Seven strictly correlated electrons in a harmonic dot

In the continuous plane, seven electrons have the angle-averaged density ρ of oscillator orbitals of unit length, with four internal states. By radial nodes and angular momentum, the occupations are 4 in (0, 0) and 3 in (0, 1). Pairs at distance d repel with w = 1/d − 1/√(d² + 4). V is the least mean repulsion of any plan, a joint distribution of the 7 positions with density ρ.

Bounds on V are rounded outwards (lower ones down, upper ones up), and percentages come from the printed numbers unless stated otherwise.

A first bound uses only ∫r²ρ = 4·1 + 3·2 = 10. As Σ_{i<j} d² = 7Σ|r_i|² − |Σr_i|², the mean d² of the 21 pairs is at most (1/3)·10 ≈ 3.333, and since w is falling and convex in d², V is at least 21 times w at that d²: V ≥ 3.74.

Upper bounds. The mean number N(r) within r is 1, 2, … at r = 0.510, 0.740, 0.938, 1.13, 1.35, 1.65. Cut ρ into 1400 thin annuli of equal weight, deal them into 200 equally likely configurations, optimize each one's angles and rotate it at random. Placing electrons at N(r) = t, 1 + t, 2 + t, … for 0 < t < 1 gives V ≤ 6.2342, the zigzag t, 2 − t, 2 + t, 4 − t, 4 + t, … gives 6.1655, and annealing the deal gives 6.1372 (5 s).

Lower bounds. Suppose w ≥ g = u(r) + u(r′) + Σ_{l≤L} K_l(r, r′) cos lθ at all radii and mutual angles θ, where each kernel K_l is positive semidefinite. Summed over all pairs and self-pairs, its term is a sum of squared multipole moments, which average at least those of ρ (zero for l > 0). So V ≥ 6∫ρu + ½∬ρρK₀ − ½Σ∫ρK_l(r, r). A semidefinite program finds g in 18 radial splines, and interval arithmetic checks it everywhere, lowering it slightly where needed. Gaps to the best plan are relative to its repulsion:
L | unknowns | V ≥ | gap | time | g at r = r′ = 1
0 | 171 | 3.6312 | 41% | 6 s | 0.146
1 | 342 | 5.4076 | 12% | 7 s | 0.291 + 0.206 cos θ
2 | 513 | 5.9880 | 2.4% | 13 s | 0.391 + 0.344 cos θ + 0.099 cos 2θ
3 | 684 | 6.1185 | 0.30% | 15 s | 0.446 + 0.423 cos θ + 0.157 cos 2θ + 0.037 cos 3θ
4 | 855 | 6.1242 | 0.21% | 12 s | 0.458 + 0.443 cos θ + 0.172 cos 2θ + 0.047 cos 3θ + 0.005 cos 4θ
6 | 1197 | 6.1249 | 0.20% | 22 s | 0.456 + 0.440 cos θ + 0.170 cos 2θ + 0.046 cos 3θ + 0.005 cos 4θ
Terms of g under 0.0005 in size are left out.

So 6.1249 ≤ V ≤ 6.1372. What follows is uncertified. In the best plan, multipole fluctuations account for 2% of the unrounded gap (l = 0), 25% (l = 1), 6% (l = 2), 8% (l = 4) and 2% (l = 5). The rest is any other l, w − g on the plan's pairs, and discretization.

The bound's derivative approximates the Kantorovich potential v = δV/δρ; a trap −v would balance the repulsion. The last three columns are averages over the best plan, for an electron at r and for the count within r:
r | N(r) | ρ | v − v(2.2) | outward force | distance to nearest neighbour | count's variance
0.22 | 0.19 | 1.3 | 2.80 | 0.75 | 0.96 | 0.15
0.39 | 0.60 | 1.2 | 2.65 | 1.1 | 0.97 | 0.24
0.57 | 1.24 | 1.1 | 2.40 | 1.6 | 0.94 | 0.18
0.72 | 1.91 | 1.1 | 2.14 | 1.9 | 0.97 | 0.48
0.85 | 2.55 | 0.95 | 1.89 | 2.0 | 0.98 | 0.40
0.97 | 3.17 | 0.85 | 1.65 | 2.0 | 0.97 | 0.14
1.1 | 3.83 | 0.72 | 1.40 | 1.9 | 1.1 | 0.44
1.2 | 4.32 | 0.63 | 1.21 | 1.8 | 1.1 | 0.52
1.4 | 5.19 | 0.44 | 0.877 | 1.5 | 1.1 | 0.56
1.6 | 5.87 | 0.29 | 0.591 | 1.3 | 1.2 | 0.12
1.8 | 6.35 | 0.17 | 0.354 | 1.1 | 1.3 | 0.23
2.2 | 6.83 | 0.047 | 0 | 0.73 | 1.6 | 0.14

How closely the rounded series for g follow w at r = r′ = 1:
θ | w | L = 1 | L = 2 | L = 4 | L = 6
15° | 3.335 | 0.490 | 0.809 | 1.071 | 1.063
30° | 1.448 | 0.469 | 0.738 | 0.925 | 0.920
45° | 0.840 | 0.437 | 0.634 | 0.733 | 0.730
60° | 0.553 | 0.394 | 0.514 | 0.544 | 0.543
75° | 0.394 | 0.344 | 0.394 | 0.393 | 0.393
90° | 0.299 | 0.291 | 0.292 | 0.291 | 0.291
105° | 0.239 | 0.238 | 0.216 | 0.230 | 0.230
120° | 0.199 | 0.188 | 0.170 | 0.195 | 0.195
150° | 0.158 | 0.113 | 0.143 | 0.158 | 0.157
180° | 0.146 | 0.085 | 0.146 | 0.145 | 0.145

Each program's dual is a relaxed pair distribution. In any plan 7 + 2⟨Σ_{i<j} cos lθ⟩ is a mean square, but these distributions need to keep it nonnegative only for l ≤ L:
l | L = 1 | L = 2 | L = 4 | L = 6 | plan
1 | 0.4 | 0.3 | 0.03 | 0.04 | 0.1
2 | −29 | 1.8 | 2.0 | 2.1 | 2.4
3 | 24 | −19 | 0.8 | 0.8 | 0.3
4 | 32 | 31 | 1.0 | 1.1 | 3
5 | −14 | 7 | 18 | 19 | 18
6 | −5 | 21 | 4 | 8 | 9

Some of the plan's configurations, as radii and angles from the outermost, with their repulsion before rounding:
2.3 at 0°, 1.2 at 180°, 1.1 at 110°, 1.1 at 250°, 0.84 at 319°, 0.84 at 40°, 0.16 at 179°: repulsion 6.17
2.0 at 0°, 1.4 at 177°, 1.2 at 247°, 1.1 at 108°, 0.77 at 314°, 0.73 at 40°, 0.28 at 184°: repulsion 6.18
1.9 at 0°, 1.4 at 147°, 1.4 at 223°, 0.96 at 81°, 0.91 at 288°, 0.58 at 7°, 0.36 at 181°: repulsion 6.13
1.8 at 0°, 1.5 at 149°, 1.4 at 227°, 0.97 at 85°, 0.87 at 290°, 0.54 at 12°, 0.42 at 182°: repulsion 6.10
1.7 at 0°, 1.6 at 164°, 1.5 at 243°, 1.0 at 101°, 0.74 at 300°, 0.56 at 34°, 0.48 at 191°: repulsion 6.11